Raising a lower bound with many small moment matrices: 6 electrons in 5 orbitals of NO⁻ at 1.14 Å

NO⁻, with its nuclei 1.14 Å apart along z. We keep 6 electrons in 5 localized RHF/cc-pVTZ orbitals, and freeze the other 10. Filled in the mean field: 1 = sp(N), 2 = px(N), 3 = σ(N–O). Empty: 4 = σ*(N–O), 5 = πy*(N–O).

Let a_p and b_p remove an up and a down electron from orbital p, and E_pq = a_p†a_q + b_p†b_q. Then H = Σ h_pq E_pq + ½ Σ (pq|rs) (E_pq E_rs − δ_qr E_ps) is defined by these rounded integrals, with h_pq = h_qp and (pq|rs) = (qp|rs) = (rs|pq). Any others are set to zero. That can drop small repulsion integrals, apart from their mean field, which we add to h. With that and the rounding, this H is only a model of the active space. Energies are in millihartree.
h11 = −3222, h22 = −2932, h33 = −4065, h44 = −2357, h55 = −2818, h13 = −204, h14 = −38, h34 = −338
(11|11) = 725, (11|22) = 617, (11|33) = 487, (11|44) = 540, (11|55) = 573, (22|22) = 644, (22|33) = 561, (22|44) = 571, (22|55) = 552, (33|33) = 979, (33|44) = 833, (33|55) = 631, (44|44) = 788, (44|55) = 634, (55|55) = 633
(12|12) = 106, (13|13) = 11, (14|14) = 47, (15|15) = 85, (23|23) = 35, (24|24) = 34, (25|25) = 24, (34|34) = 190, (35|35) = 27, (45|45) = 44
(11|13) = 5, (11|14) = −62, (11|34) = 107, (22|13) = 22, (22|34) = 109, (33|13) = −12, (33|14) = 80, (33|34) = −55, (44|13) = −8, (44|14) = 48, (44|34) = −17, (55|13) = 8, (55|14) = 20, (55|34) = 32
(12|23) = 36, (12|24) = 29, (13|14) = 7, (13|34) = 31, (14|34) = −26, (15|35) = 19, (15|45) = 28, (23|24) = 31, (35|45) = 9

E₀ is the lowest energy of this finite-basis H for 6 electrons with total spin 0. ⟨H⟩ is linear in the moments γ_pq = ⟨E_pq⟩ and Γ(pq|rs) = ⟨E_pq E_rs⟩ − δ_qr γ_ps, the spin-free one- and two-electron reduced density matrices (RDMs). As H is real, we can take the state to be real, with γ_pq = γ_qp and Γ(pq|rs) = Γ(rs|pq) = Γ(qp|sr). Minimizing ⟨H⟩ over all values of the moments that meet a chosen set of necessary conditions is a semidefinite program, and gives a lower bound (the variational 2-RDM method, or bootstrap).

Our operators are the excitations E_pq, the triplet excitations M_pq = √6 b_p†a_q, the singlet pairs S_pq = b_q a_p + b_p a_q, the triplet pairs T_pq = √6 a_q a_p, the hole pairs S† and T†, and c_p = √2 a_p and c†. The square roots only clear fractions. Averaging a state over all directions of its spin leaves γ and Γ unchanged, so we always do so, for trial states too. Then γ and Γ determine the averages of our operators' products. Normal ordering gives
⟨S_pq†S_rs⟩ = Γ(pr|qs) + Γ(ps|qr)
⟨T_pq†T_rs⟩ = Γ(pr|qs) − Γ(ps|qr)
For holes, add 2δ_pq w_rs + 2δ_rs w_pq − δ_ps w_rq − δ_rq w_ps to each Γ(pq|rs), where w = δ − γ.

The N-representability conditions that we impose are:
- Sum rules, two for the number of electrons and one for the total spin: Σ γ_pp = 6, Σ_r Γ(pq|rr) = 5γ_pq and Σ_r Γ(pr|rq) = −γ_pq.
- Box bounds: 0 ≤ γ_pp ≤ 2, 0 ≤ Γ(pp|qq) ≤ 4, and any other γ is within ±1 and Γ within ±2.
- ⟨A†A⟩ ≥ 0 for each single operator A above.
- The square O†O has ⟨O†O⟩ ≥ 0 for every real combination O of the operators in a chosen basis, so that their moment matrix ⟨A†B⟩ is positive semidefinite. It has a block for each type of operator, and the constant 1 counts as type E. Complete blocks give the P (S, T), Q (S†, T†) and G (E, M) conditions.

This H is small enough to diagonalize, so we do that first. To make a trial state, we take the main kets of the exact lowest state, and optimize and round their amplitudes. This trial state, which we don't normalize, gives an upper bound. In its kets, pq creates the singlet pair a_p†b_q† + a_q†b_p†, and pp creates a_p†b_p†.
ψ = 500|11 22 33⟩ − 35|22 33 55⟩ − 28|11 22 44⟩ − 20|11 33 55⟩ − 9|22 33 44⟩ − 8|11 33 44⟩ − 7|13 22 44⟩ − 5|11 22 55⟩ − 2|22 34 55⟩ + 2|22 44 55⟩
Its energy is U ≈ −11753.940, and its correlation energy, counted from its first ket, is 20. The orbitals hold 1.99, 2.00, 1.99, 0.01 and 0.01 electrons. By the gap we mean U minus the lower bound, and by a gain or loss a rise or fall of the lower bound. We also solve with complete blocks beforehand, and use that bound and E₀ to judge our progress and decide when to stop.

We start with these operators in the basis:
Complete blocks: E, M, S, T
The bound is then −11760.37.

Small matrices are cheaper than large ones, so instead of enlarging that basis we now choose small sets of operators of one type, and require each set's own moment matrix to be positive semidefinite. Sets may overlap. A step can start a new set, extend one, or merge two, and its cost is the number of new entries below the diagonal. At each step we look for moves that would rule out the current minimizer, and shortlist them by cheap estimates that use ψ. We try each candidate by solving again, and keep the one that gains most for its cost. Those that we show or work through are picked afterwards: the best of each sort of move, and a random sample of the others. Choices are made before rounding, and ties or very near ties are broken arbitrarily. Gains, losses and computed bounds follow from the rounded gaps, so a very small gain or loss shows as zero. Moments, matrix entries, weights and other diagnostics are each rounded from unrounded values, so they can disagree in the last digits, or show as zero when small. Numbers are computed in floating point unless they are called proved. Proved bounds are rounded outwards, and the windows between them come from the printed numbers, as do percentages. By the minimizer we mean the optimal moments, taken near their analytic centre if they aren't unique.

Step 1. The gap is 6.43. We try 12 candidates, and show 6.
The off-diagonal moments that lower the minimizer's energy most, relative to ψ, are Γ(34|34) = −0.129 (−0.111 in ψ; coefficient 190 in ⟨H⟩, counting every term with this moment), Γ(15|15) = −0.174 (−0.139 in ψ; coefficient 85 in ⟨H⟩), Γ(12|12) = −0.016 (0.006 in ψ; coefficient 106 in ⟨H⟩) and Γ(25|25) = −0.17 (−0.08 in ψ; coefficient 24 in ⟨H⟩).
The minimizer has Γ(12|12) = −0.016 (0.006 in ψ; coefficient 106 in ⟨H⟩) and Γ(22|22) = 1.972 (1.996 in ψ). For A = S11†, B = S22† and C = S33†,
⟨A†A⟩ = 4 − 4γ11 + 2Γ(11|11) = 0.023
⟨A†B⟩ = 2Γ(12|12) = −0.031, ⟨B†B⟩ = 4 − 4γ22 + 2Γ(22|22) = 0.034
⟨A†C⟩ = 2Γ(13|13) = −0.002, ⟨B†C⟩ = 2Γ(23|23) = −0.018, ⟨C†C⟩ = 4 − 4γ33 + 2Γ(33|33) = 0.012
So O = A + B + 0.8C has ⟨O†O⟩ = −0.029, against 0.080 in ψ.
candidate | a violated O | ⟨O†O⟩ | in ψ | cost | gain
start {S11†, S22†} | S11† + 0.8 S22† | −0.0051 | 0.045 | 1 | 0.06
start {S11†, S22†, S33†} | S11† + S22† + 0.8 S33† | −0.029 | 0.080 | 3 | 0.15
start {S11†, S22†, S55†} | S11† + 0.9 S22† + 0.2 S55† | −0.11 | 0.040 | 3 | 2.03
start {S11†, S34†} | S34† + 0.2 S11† | −0.00064 | 0.0012 | 1 | 0.03
start {S11†, S55†} | S11† + 0.1 S55† | −0.0069 | 0.0050 | 1 | 0.31
start {T15†, T35†} | T15† + 0.8 T35† | −0.025 | 0.0059 | 1 | 0.83
We start {T15†, T35†}.

The dual solution is a certificate: it writes ⟨H⟩ as the bound plus nonnegative terms, such as weighted squares. A term's slack is its value in ψ, so the slacks add up to the gap and show where the bound, or ψ, falls short. In a tight certificate, an operator's square can therefore have a large weight only if the operator nearly annihilates ψ. A certificate's split into squares isn't unique, so squares that we quote in different places can come from different splits.

Step 2. The gap is 5.60. We try 13 candidates, and show 5.
Terms with most slack, taking at most one from each block: the square of S44 + 0.77 S55 + 0.35 S34 + 0.1 S11 + … with weight 84 has 1.3; the square of E24 + 0.83 E12 + 0.7 E32 + 0.68 E21 + … with weight 47 has 0.8; the square of M12 − 0.8 M21 + 0.28 M24 + 0.03 M32 + … with weight 10 has 0.7.
The minimizer has γ55 = 0.036 (0.013 in ψ). For A = T15†, B = T35† and C = T45†,
⟨A†A⟩ = 6 − 3γ11 − 3γ55 + Γ(11|55) − Γ(15|51) = 0.00223
⟨A†B⟩ = −3γ13 + Γ(13|55) − Γ(15|53) = −0.00522, ⟨B†B⟩ = 6 − 3γ33 − 3γ55 + Γ(33|55) − Γ(35|53) = 0.0122
⟨A†C⟩ = −3γ14 + Γ(14|55) − Γ(15|54) = −0.029, ⟨B†C⟩ = −3γ34 + Γ(34|55) − Γ(35|54) = −0.003, ⟨C†C⟩ = 6 − 3γ44 − 3γ55 + Γ(44|55) − Γ(45|54) = 5.87
So O = A + 0.4B + 0.005C has ⟨O†O⟩ = −0.00015, against 0.0015 in ψ.
candidate | a violated O | ⟨O†O⟩ | in ψ | cost | gain
add T45† to {T15†, T35†} | T15† + 0.4 T35† + 0.005 T45† | −0.00015 | 0.0015 | 2 | 0.01
start {S11†, S22†, S33†} | S11† + S22† + S33† | −0.044 | 0.089 | 3 | 0.21
start {S11†, S22†, S55†} | S11† + 0.9 S22† + 0.2 S55† | −0.12 | 0.040 | 3 | 2.03
start {S33†, S44†} | S33† + 0.06 S44† | −0.0060 | 0.00048 | 1 | 0.38
start {T12†, T23†} | T12† − 0.4 T23† | −0.00067 | 0 | 1 | 0.01
We start {S11†, S22†, S55†}.

Step 3. The gap is 3.57. We try 18 candidates, and show 4.
Off the diagonal, the energy is lowered most by Γ(34|34) = −0.127 (−0.111 in ψ; coefficient 190 in ⟨H⟩), γ34 = 0.0028 (0.0005 in ψ; coefficient −676 in ⟨H⟩) and Γ(35|35) = −0.07 (−0.02 in ψ; coefficient 27 in ⟨H⟩).
The minimizer has Γ(11|14) = 0.010 (0.000 in ψ; coefficient −124 in ⟨H⟩). For A = S11†, B = S14† and C = S55†,
⟨A†A⟩ = 4 − 4γ11 + 2Γ(11|11) = 0.0205
⟨A†B⟩ = −2γ14 + 2Γ(11|14) = 0.0039, ⟨B†B⟩ = 2 − γ11 − γ44 + Γ(11|44) + Γ(14|41) = 0.0077
⟨A†C⟩ = 2Γ(15|15) = −0.282, ⟨B†C⟩ = 2Γ(15|45) = −0.001, ⟨C†C⟩ = 4 − 4γ55 + 2Γ(55|55) = 3.96
So O = A − 0.4B + 0.07C has ⟨O†O⟩ = −0.0014, against 0.0030 in ψ.
candidate | a violated O | ⟨O†O⟩ | in ψ | cost | gain
add S14† to {S11†, S22†, S55†} | S11† − 0.4 S14† + 0.07 S55† | −0.0014 | 0.0030 | 3 | 0.05
add S44† to {S11†, S22†, S55†} | S11† + 0.07 S55† + 0.03 S44† | −0.0034 | 0.00077 | 3 | 0.47
start {S22†, S33†, S55†} | S22† + S33† + 0.1 S55† | −0.025 | 0.031 | 3 | 0.16
start {S33†, S44†} | S33† + 0.06 S44† | −0.0064 | 0.00048 | 1 | 0.39
We start {S33†, S44†}.

Step 4. The gap is 3.18. We try 18 candidates, and show 8.
Terms with most slack: the square of E35 − 0.87 E54 + 0.61 E45 + 0.57 E15 + … with weight 86 has 0.6; the square of S44 + 0.36 S55 + 0.23 S34 + 0.08 S33 + … with weight 206 has 0.43.
candidate | a violated O | ⟨O†O⟩ | in ψ | cost | gain
merge {S11†, S22†, S55†} and {S33†, S44†} | S33† + 0.8 S22† + 0.1 S44† + 0.1 S55† | −0.037 | 0.018 | 6 | 1.40
add S44† to {S11†, S22†, S55†} | S11† + 0.5 S22† + 0.1 S55† + 0.04 S44† | −0.0047 | 0.0015 | 3 | 0.30
add S55† to {S33†, S44†} | S33† + 0.06 S44† + 0.04 S55† | −0.0048 | 0.0037 | 2 | 0.48
start {S11†, S34†} | S34† + 0.2 S11† | −0.0011 | 0.0012 | 1 | 0.07
start {S12†, S23†} | S12† + S23† | −0.0022 | 0 | 1 | 0.02
start {S13†, S22†} | S13† + 0.6 S22† | −0.0049 | 0.0024 | 1 | 0.04
start {S13†, S34†} | S34† + 0.3 S13† | −0.00054 | 0.00034 | 1 | 0.06
start {T12†, T24†} | T12† + 0.1 T24† | −0.00053 | 0.000095 | 1 | 0.03
We add S55† to {S33†, S44†}.

Step 5. The gap is 2.703. We try 18 candidates, and show 8.
The minimizer has Γ(23|23) = −0.007 (0.003 in ψ; coefficient 35 in ⟨H⟩). For A = S33†, B = S22† and C = S44†,
⟨A†A⟩ = 4 − 4γ33 + 2Γ(33|33) = 0.017
⟨A†B⟩ = 2Γ(23|23) = −0.013, ⟨B†B⟩ = 4 − 4γ22 + 2Γ(22|22) = 0.018
⟨A†C⟩ = 2Γ(34|34) = −0.246, ⟨B†C⟩ = 2Γ(24|24) = −0.08, ⟨C†C⟩ = 4 − 4γ44 + 2Γ(44|44) = 3.98
So O = A + 0.7B + 0.1C has ⟨O†O⟩ = −0.013, against 0.010 in ψ.
candidate | a violated O | ⟨O†O⟩ | in ψ | cost | gain
merge {S11†, S22†, S55†} and {S33†, S44†, S55†} | S22† + S33† + 0.1 S44† + 0.1 S55† | −0.042 | 0.013 | 4 | 0.921
add S22† to {S33†, S44†, S55†} | S22† + S33† + 0.1 S44† + 0.1 S55† | −0.042 | 0.013 | 3 | 0.400
add T45† to {T15†, T35†} | T15† + 0.4 T35† + 0.005 T45† | −0.00018 | 0.0015 | 2 | 0.016
start {S12†, S23†} | S23† + 0.9 S12† | −0.0025 | 0 | 1 | 0.053
start {S13†, S22†, S33†} | S13† + 0.8 S22† + 0.6 S33† | −0.0080 | 0.010 | 3 | 0.059
start {S13†, S34†} | S34† + 0.3 S13† | −0.00069 | 0.00034 | 1 | 0.128
start {S22†, S33†, S44†} | S33† + 0.7 S22† + 0.1 S44† | −0.013 | 0.010 | 3 | 0.181
start {T12†, T23†} | T12† − T23† | −0.0033 | 0 | 1 | 0.035
We merge {S11†, S22†, S55†} and {S33†, S44†, S55†}.

Step 6. The gap is 1.782. We try 17 candidates, and show 7.
Slack in each block or other part of the certificate, leaving out any that rounds to zero: single operators 0.12, E 0.48, M 0.75, S 0.11, S† 0.08, T† 0.24.
The minimizer has γ55 = 0.0163 (0.0132 in ψ). For A = T15†, B = T35† and C = T45†,
⟨A†A⟩ = 6 − 3γ11 − 3γ55 + Γ(11|55) − Γ(15|51) = 0.00211
⟨A†B⟩ = −3γ13 + Γ(13|55) − Γ(15|53) = −0.00462, ⟨B†B⟩ = 6 − 3γ33 − 3γ55 + Γ(33|55) − Γ(35|53) = 0.01013
⟨A†C⟩ = −3γ14 + Γ(14|55) − Γ(15|54) = −0.030, ⟨B†C⟩ = −3γ34 + Γ(34|55) − Γ(35|54) = −0.006, ⟨C†C⟩ = 6 − 3γ44 − 3γ55 + Γ(44|55) − Γ(45|54) = 5.94
So O = A + 0.5B + 0.005C has ⟨O†O⟩ = −0.00016, against 0.0020 in ψ.
candidate | a violated O | ⟨O†O⟩ | in ψ | cost | gain
add S13† to {S11†, S22†, S33†, S44†, S55†} | S22† + 0.8 S13† + 0.06 S55† | −0.0042 | 0.0018 | 5 | 0.360
add T45† to {T15†, T35†} | T15† + 0.5 T35† + 0.005 T45† | −0.00016 | 0.0020 | 2 | 0.016
start {S11†, S34†} | S34† + 0.1 S11† | −0.00016 | 0.00050 | 1 | 0.016
start {S13†, S22†, S55†} | S22† + 0.8 S13† + 0.06 S55† | −0.0042 | 0.0018 | 3 | 0.035
start {S14†, S22†, S55†} | S22† + 0.6 S14† + 0.05 S55† | −0.0031 | 0.0049 | 3 | 0.045
start {S22†, S34†, S55†} | S34† + 0.8 S22† + 0.04 S55† | −0.0045 | 0.0012 | 3 | 0.068
start {T12†, T24†} | T12† + 0.4 T24† | −0.0018 | 0.0015 | 1 | 0.063
We add S13† to {S11†, S22†, S33†, S44†, S55†}.

Step 7. The gap is 1.422. We try 17 candidates, and show 5.
Terms with most slack: the square of E34 − 0.51 E33 − 0.38 E44 + 0.96 + … with weight 283 has 0.32; the square of M11 + 0.73 M31 − 0.54 M34 + 0.31 M13 + … with weight 65 has 0.31.
The minimizer has γ55 = 0.0159 (0.0132 in ψ) and Γ(15|53) = −0.0015 (0.0000 in ψ; coefficient 38 in ⟨H⟩). For A = S15† and B = S35†,
⟨A†A⟩ = 2 − γ11 − γ55 + Γ(11|55) + Γ(15|51) = 0.001090
⟨A†B⟩ = −γ13 + Γ(13|55) + Γ(15|53) = −0.001919, ⟨B†B⟩ = 2 − γ33 − γ55 + Γ(33|55) + Γ(35|53) = 0.00321
So O = A + 0.6B has ⟨O†O⟩ = −0.000057, against 0.00094 in ψ.
candidate | a violated O | ⟨O†O⟩ | in ψ | cost | gain
add S34† to {S11†, S13†, S22†, S33†, S44†, S55†} | S34† + 0.8 S11† + 0.05 S55† | −0.0038 | 0.0015 | 6 | 0.213
start {S13†, S34†} | S34† + 0.3 S13† | −0.00041 | 0.00034 | 1 | 0.084
start {S15†, S35†} | S15† + 0.6 S35† | −0.000057 | 0.00094 | 1 | 0.000
start {S22†, S34†} | S34† + 0.2 S22† | −0.00057 | 0.00055 | 1 | 0.033
start {T12†, T23†, T24†} | T12† + 0.4 T24† − 0.3 T23† | −0.0031 | 0.0015 | 3 | 0.108
We start {S13†, S34†}.

We stop here, because the gap meets our target of 1.350. We did try 18 more candidates, which would have gained up to 0.134, but we leave them out. We end with 3 sets and 17 entries, for which the bound is −11755.278 and the gap is 1.338:
set | loss if removed
S11†, S13†, S22†, S33†, S44†, S55† | 4.26
S13†, S34† | 0.084
T15†, T35† | 0.000
Merging all the sets of each type would take 22 entries and leave a gap of 1.209.

Completing every block, which gives all of P, Q and G, would leave a gap of 0.981. Adding the T1 and T2 conditions as well, ⟨O†O + OO†⟩ ≥ 0 for every cubic O, would leave 0.104.

The sum-of-squares certificate for the conditions that we chose, rounded to rational numbers and verified in exact arithmetic, proves E₀ ≥ −11755.279. These are some of its main squares:
weight | operator | slack
417 | E34 − 0.22 E14 − 0.15 E33 + 0.21 + … | 0.27
306 | S44 + 0.08 S14 + 0.06 S33 + 0.05 S55 + … | 0.09
219 | S11† + 0.5 S13† + 0.19 S22† + 0.13 S33† + … | 0.07
207 | S33† − 0.17 S13† + 0.07 S22† + 0.06 S44† + … | 0.03
88 | E33 + 0.97 E44 − 0.64 E31 − 1.8 + … | 0.23
22 | M15 − 0.42 M54 − 0.3 M45 + 0.29 M35 + … | 0.10
Since E34 puts an electron into the nearly full σ(N–O), it nearly annihilates ψ, and its square averages to only 0.0067 there.
To see why S44 and S33 go together, note that S44|11 22 44⟩ = S33|11 22 33⟩. These kets have amplitudes −28 and 500 in ψ, so they cancel in S44 + 0.056 S33. Its square averages to 0.0039 in ψ, against 0.016 for S44 alone.
Since S11† puts an electron into the nearly full sp(N), it nearly annihilates ψ, and its square averages to only 0.021 there.

With the trial state, we have proved −11755.279 ≤ E₀ ≤ −11753.940, a window of 1.339, or 6.7% of ψ's correlation energy. Our earlier diagonalization gave E₀ ≈ −11754.044, so the lower bound is off by 1.235 and the upper by 0.104.